Eleven impenetrable particles of unequal masses

Point particles of masses 4, 6, 3, 3, 4, 3, 3, 3, 6, 4 and 6 keep that order in a hard box of length 1. H = −Σ(1/mᵢ)∂ᵢ², and ψ vanishes at every contact, so this is a billiard in an 11-simplex. Bound its ground energy E, in units of π².

Bounds are rounded outwards (lower ones down, upper ones up). Percentages come from the printed bounds.

Equal masses m are free fermions with E = 506/m, and adding mass lowers E, so 253/3 ≤ E ≤ 506/3.

Let s₀, …, s₁₁ be the gaps. Their product φ is positive, and its local energy Hφ/φ, whose minimum is a lower bound (Barta), is 1/(2s₀s₁) + 1/(3s₁s₂) + 2/(3s₂s₃) + 2/(3s₃s₄) + 1/(2s₄s₅) + 2/(3s₅s₆) + 2/(3s₆s₇) + 2/(3s₇s₈) + 1/(3s₈s₉) + 1/(2s₉s₁₀) + 1/(3s₁₀s₁₁). Apply AM–GM with the weights (8, 4, 7, 6, 5, 7, 6, 7, 4, 6, 6)/66. The resulting monomial is least at s = (8, 12, 11, 13, 11, 12, 13, 13, 11, 10, 12, 6)/132, so π²E ≥ 8×66³/(6⁶·8⁸·10¹⁰·11³³·12³⁶·13³⁹·18¹²·20⁵·21²¹·24¹⁴·32⁸·36⁶)^(1/66), or E ≥ 80.15.

Dropping the kinetic energy of every (k + 1)-th particle turns it into a wall that may stand anywhere. A block between walls costs e/length², and by Hölder the blocks together cost at least (Σ∛e)³. Unequal blocks are triangles and tetrahedra, certified by finite elements. Their e and all cube roots are rounded down.

k | frozen particles | blocks' masses and e | cost
1 | 1, 3, 5, 7, 9, 11 | (6) 1/6; (3) 1/3; (3) 1/3; (3) 1/3; (4) 1/4 | (0.550 + 0.693 + 0.693 + 0.693 + 0.629)³ ≥ 34.58
1 | 2, 4, 6, 8, 10 | (4) 1/4; (3) 1/3; (4) 1/4; (3) 1/3; (6) 1/6; (6) 1/6 | (0.629 + 0.693 + 0.629 + 0.693 + 0.550 + 0.550)³ ≥ 52.48
2 | 1, 4, 7, 10 | (6, 3) 1.214; (4, 3) 1.450; (3, 6) 1.214; (6) 1/6 | (1.066 + 1.131 + 1.066 + 0.550)³ ≥ 55.43
2 | 2, 5, 8, 11 | (4) 1/4; (3, 3) 5/3; (3, 3) 5/3; (6, 4) 1.031 | (0.629 + 1.185 + 1.185 + 1.010)³ ≥ 64.43
2 | 3, 6, 9 | (4, 6) 1.031; (3, 4) 1.450; (3, 3) 5/3; (4, 6) 1.031 | (1.010 + 1.131 + 1.185 + 1.010)³ ≥ 81.52
3 | 1, 5, 9 | (6, 3, 3) 3.752; (3, 3, 3) 14/3; (4, 6) 1.031 | (1.553 + 1.671 + 1.010)³ ≥ 75.90
3 | 2, 6, 10 | (4) 1/4; (3, 3, 4) 4.237; (3, 3, 6) 3.752; (6) 1/6 | (0.629 + 1.618 + 1.553 + 0.550)³ ≥ 82.31
3 | 3, 7, 11 | (4, 6) 1.031; (3, 4, 3) 4.304; (3, 6, 4) 3.506 | (1.010 + 1.626 + 1.519)³ ≥ 71.73
3 | 4, 8 | (4, 6, 3) 3.506; (4, 3, 3) 4.237; (6, 4, 6) 2.662 | (1.519 + 1.618 + 1.385)³ ≥ 92.46

Each particle moves in k of its k + 1 rows, so E ≥ 34.58 + 52.48 ≥ 87.06, E ≥ (55.43 + 64.43 + 81.52)/2 ≥ 100.6 and E ≥ (75.90 + 82.31 + 71.73 + 92.46)/3 ≥ 107.4. From above, try Πsᵃ, with a power a for each gap.

gap | adjacent Σ1/m | a | Σ(1/m)/(2a − 1) | mean s
s₀ | 1/4 | 5/4 | 1/6 | 3.5/48 = 0.073
s₁ | 1/4 + 1/6 = 5/12 | 3/2 | 5/24 | 4/48 = 0.083
s₂ | 1/6 + 1/3 = 1/2 | 3/2 | 1/4 | 4/48 = 0.083
s₃ | 1/3 + 1/3 = 2/3 | 7/4 | 4/15 | 4.5/48 = 0.094
s₄ | 1/3 + 1/4 = 7/12 | 3/2 | 7/24 | 4/48 = 0.083
s₅ | 1/4 + 1/3 = 7/12 | 3/2 | 7/24 | 4/48 = 0.083
s₆ | 1/3 + 1/3 = 2/3 | 7/4 | 4/15 | 4.5/48 = 0.094
s₇ | 1/3 + 1/3 = 2/3 | 7/4 | 4/15 | 4.5/48 = 0.094
s₈ | 1/3 + 1/6 = 1/2 | 3/2 | 1/4 | 4/48 = 0.083
s₉ | 1/6 + 1/4 = 5/12 | 3/2 | 5/24 | 4/48 = 0.083
s₁₀ | 1/4 + 1/6 = 5/12 | 3/2 | 5/24 | 4/48 = 0.083
s₁₁ | 1/6 | 1 | 1/6 | 3/48 = 0.063

With Σ(2a + 1) = 48 and the fourth column's sum, Dirichlet's integral gives π²E ≤ 47×46×(341/120)/4. A polynomial factor improves on it:

degree | terms | E ≤ | excess over 107.4 | time
0 | 1 | 155.7 | 45% | 10 ms
1 | 12 | 154.4 | 44% | 10 ms
2 | 78 | 143.9 | 34% | 30 ms
3 | 364 | 140.6 | 31% | 0.7 s

So 107.4 ≤ E ≤ 140.6, where the lower bound is that of k = 3. The last trial state has the mean gaps (0.067, 0.080, 0.085, 0.095, 0.090, 0.090, 0.095, 0.094, 0.085, 0.080, 0.080, 0.059).